Matching powers in a factorization for a four-term power-law potential in three dimensions

(a) A particle in three dimensions has H = −∇² + V with V = 9r²/4 + 3r/2 − 9/(4r) + 6/r² (ħ²/2m = 1). E₀ is its lowest energy. Choose the factorization so as to cancel as much of V as possible. Does it give E₀ exactly?
(b) A particle in three dimensions has H = −∇² + V with V = 9r²/4 + 3r/2 − 13/(4r) + 10/r² (ħ²/2m = 1). E₀ is its lowest energy with angular momentum ℓ = 1. The rest is as in (a).
(c) A particle in three dimensions has H = −∇² + V with V = 9r²/4 + 3r/2 − 21/(4r) + 18/r² (ħ²/2m = 1). E₀ is its lowest energy with angular momentum ℓ = 3. The rest is as in (a).

Bounds are rounded outwards (lower ones down, upper ones up). Gaps and percentages come from the rounded numbers as printed.

(a) The ground state has no node, so work among radial states. Here ∇²ψ = ψ″ + 2ψ′/r, with weight r².

For real W(r), integrating ‖ψ′ + Wψ‖² by parts gives H = A†A + U, with A = d/dr + W and U = V + div W − W², where div W = W′ + 2W/r (it is enough to treat ψ that vanish near r = 0). As A†A ≥ 0, E₀ ≥ inf U, and a number lies under U if the difference can be written with no negative term. Take W = ar + b + k/r, and cancel the coefficients in U of
  r²: 9/4 − a² = 0, take a = 3/2
  r: 3/2 − 2ab = 3/2 − 3b = 0, so b = 1/2
  1/r²: −k² + k + 6 = 0, take k = −2

With W = 3r/2 + 1/2 − 2/r,
  div W = 9/2 + 1/r − 2/r² and W² = 9r²/4 + 3r/2 − 23/4 − 2/r + 4/r²
  U = 41/4 + 3/(4r)
  r(U − 41/4) = 3/4 ≥ 0
so E₀ ≥ 41/4 = 10.25, though not with equality, as U isn't constant.

It pays to cancel less. For W = 3r/2 + 5/12 − 2/r,
  div W = 9/2 + 5/(6r) − 2/r² and W² = 9r²/4 + 5r/4 − 839/144 − 5/(3r) + 4/r²
  U = r/4 + 1487/144 + 1/(4r)
  r(U − 433/40) = r²/4 − 359r/720 + 1/4 = (1/4)(r − 1)² + r/720 ≥ 0
so E₀ ≥ 433/40 = 10.825.

Upper bound. The mean energy of any trial state is at least E₀. The state ψ = r² e^(−a²r²/2) has ⟨rⁿ⁺²⟩/⟨rⁿ⟩ = (n + 7)/(2a²) and ⟨r⟩ = 16/(5√π·a), and kinetic energy 11a²/10. So ⟨H⟩ = 11a²/10 + 63/(8a²) + 24/(5√π·a) − 12a/(5√π) + 12a²/5, which has a minimum near a = 1.34, and a = 4/3 gives E₀ ≤ 88/45 + 567/128 + 18/(5√π) − 16/(5√π) + 64/15 < 10.878.

So 10.825 ≤ E₀ ≤ 10.878, a gap of 1.5% of the zero-point energy (3.59). Numerically (uncertified) E₀ ≈ 10.8660. On the same scale the lower bounds 10.250 and 10.825 miss it by 17% and 1.1%, and the upper by 0.33%.

(b) Writing ψ = rYf(r), with Y a spherical harmonic, makes f a radial function in 5 dimensions, with ∇²f = f″ + 4f′/r and weight r⁴.

For real W(r), integrating ‖f′ + Wf‖² by parts gives H = A†A + U, with A = d/dr + W and U = V + div W − W², where div W = W′ + 4W/r (it is enough to treat f that vanish near r = 0). Take W = ar + b + k/r, and cancel the coefficients in U of
  r²: 9/4 − a² = 0, take a = 3/2
  r: 3/2 − 2ab = 3/2 − 3b = 0, so b = 1/2
  1/r²: −k² + 3k + 10 = 0, take k = −2

With W = 3r/2 + 1/2 − 2/r,
  div W = 15/2 + 2/r − 6/r² and W² = 9r²/4 + 3r/2 − 23/4 − 2/r + 4/r²
  U = 53/4 + 3/(4r)
  r(U − 53/4) = 3/4 ≥ 0
so E₀ ≥ 53/4 = 13.25, though not with equality, as U isn't constant.

It pays to cancel less. For W = 3r/2 + 7/16 − 2/r,
  div W = 15/2 + 7/(4r) − 6/r² and W² = 9r²/4 + 21r/16 − 1487/256 − 7/(4r) + 4/r²
  U = 3r/16 + 3407/256 + 1/(4r)
  r(U − 206/15) = 3r²/16 − 1631r/3840 + 1/4 = (3/16)(r − 23/20)² + 5r/768 + 13/6400 ≥ 0
so E₀ ≥ 206/15 > 13.733.

Upper bound. The state f = r² e^(−a²r²/2) has ⟨rⁿ⁺²⟩/⟨rⁿ⟩ = (n + 9)/(2a²) and ⟨r⟩ = 128/(35√π·a), and kinetic energy 23a²/14. So ⟨H⟩ = 23a²/14 + 81/(8a²) + 192/(35√π·a) − 104a/(35√π) + 20a²/7, which has a minimum near a = 1.33, and a = 4/3 gives E₀ ≤ 184/63 + 729/128 + 144/(35√π) − 416/(105√π) + 320/63 < 13.782.

So 13.733 ≤ E₀ ≤ 13.782, a gap of 1.1% of the height above the bottom of the well (4.60). Numerically (uncertified) E₀ ≈ 13.7716. On the same scale the lower bounds 13.250 and 13.733 miss it by 11% and 0.84%, and the upper by 0.23%.

(c) Writing ψ = r³Yf(r), with Y a spherical harmonic, makes f a radial function in 9 dimensions, with ∇²f = f″ + 8f′/r and weight r⁸.

For real W(r), integrating ‖f′ + Wf‖² by parts gives H = A†A + U, with A = d/dr + W and U = V + div W − W², where div W = W′ + 8W/r (it is enough to treat f that vanish near r = 0). Take W = ar + b + k/r, and cancel the coefficients in U of
  r²: 9/4 − a² = 0, take a = 3/2
  r: 3/2 − 2ab = 3/2 − 3b = 0, so b = 1/2
  1/r²: −k² + 7k + 18 = 0, take k = −2

With W = 3r/2 + 1/2 − 2/r,
  div W = 27/2 + 4/r − 14/r² and W² = 9r²/4 + 3r/2 − 23/4 − 2/r + 4/r²
  U = 77/4 + 3/(4r)
  r(U − 77/4) = 3/4 ≥ 0
so E₀ ≥ 77/4 = 19.25, though not with equality, as U isn't constant.

It pays to cancel less. For W = 3r/2 + 7/16 − 31/(16r),
  div W = 27/2 + 7/(2r) − 217/(16r²) and W² = 9r²/4 + 21r/16 − 1439/256 − 217/(128r) + 961/(256r²)
  U = 3r/16 + 4895/256 − 7/(128r) + 175/(256r²)
  r²(U − 157/8) = 3r³/16 − 129r²/256 − 7r/128 + 175/256 = (3/16)r(r − 2)² + (63/256)(r − 5/3)² + r/64 ≥ 0
so E₀ ≥ 157/8 = 19.625.

Upper bound. The state f = r² e^(−a²r²/2) has ⟨rⁿ⁺²⟩/⟨rⁿ⟩ = (n + 13)/(2a²) and ⟨r⟩ = 1024/(231√π·a), and kinetic energy 71a²/22. So ⟨H⟩ = 71a²/22 + 117/(8a²) + 512/(77√π·a) − 128a/(33√π) + 36a²/11, which has a minimum near a = 1.32, and a = 21/16 gives E₀ ≤ 31311/5632 + 416/49 + 8192/(1617√π) − 56/(11√π) + 3969/704 < 19.6732.

So 19.6250 ≤ E₀ ≤ 19.6732, a gap of 0.61% of the height above the bottom of the well (7.85). Numerically (uncertified) E₀ ≈ 19.66484. On the same scale the lower bounds 19.2500 and 19.6250 miss it by 5.3% and 0.51%, and the upper by 0.11%.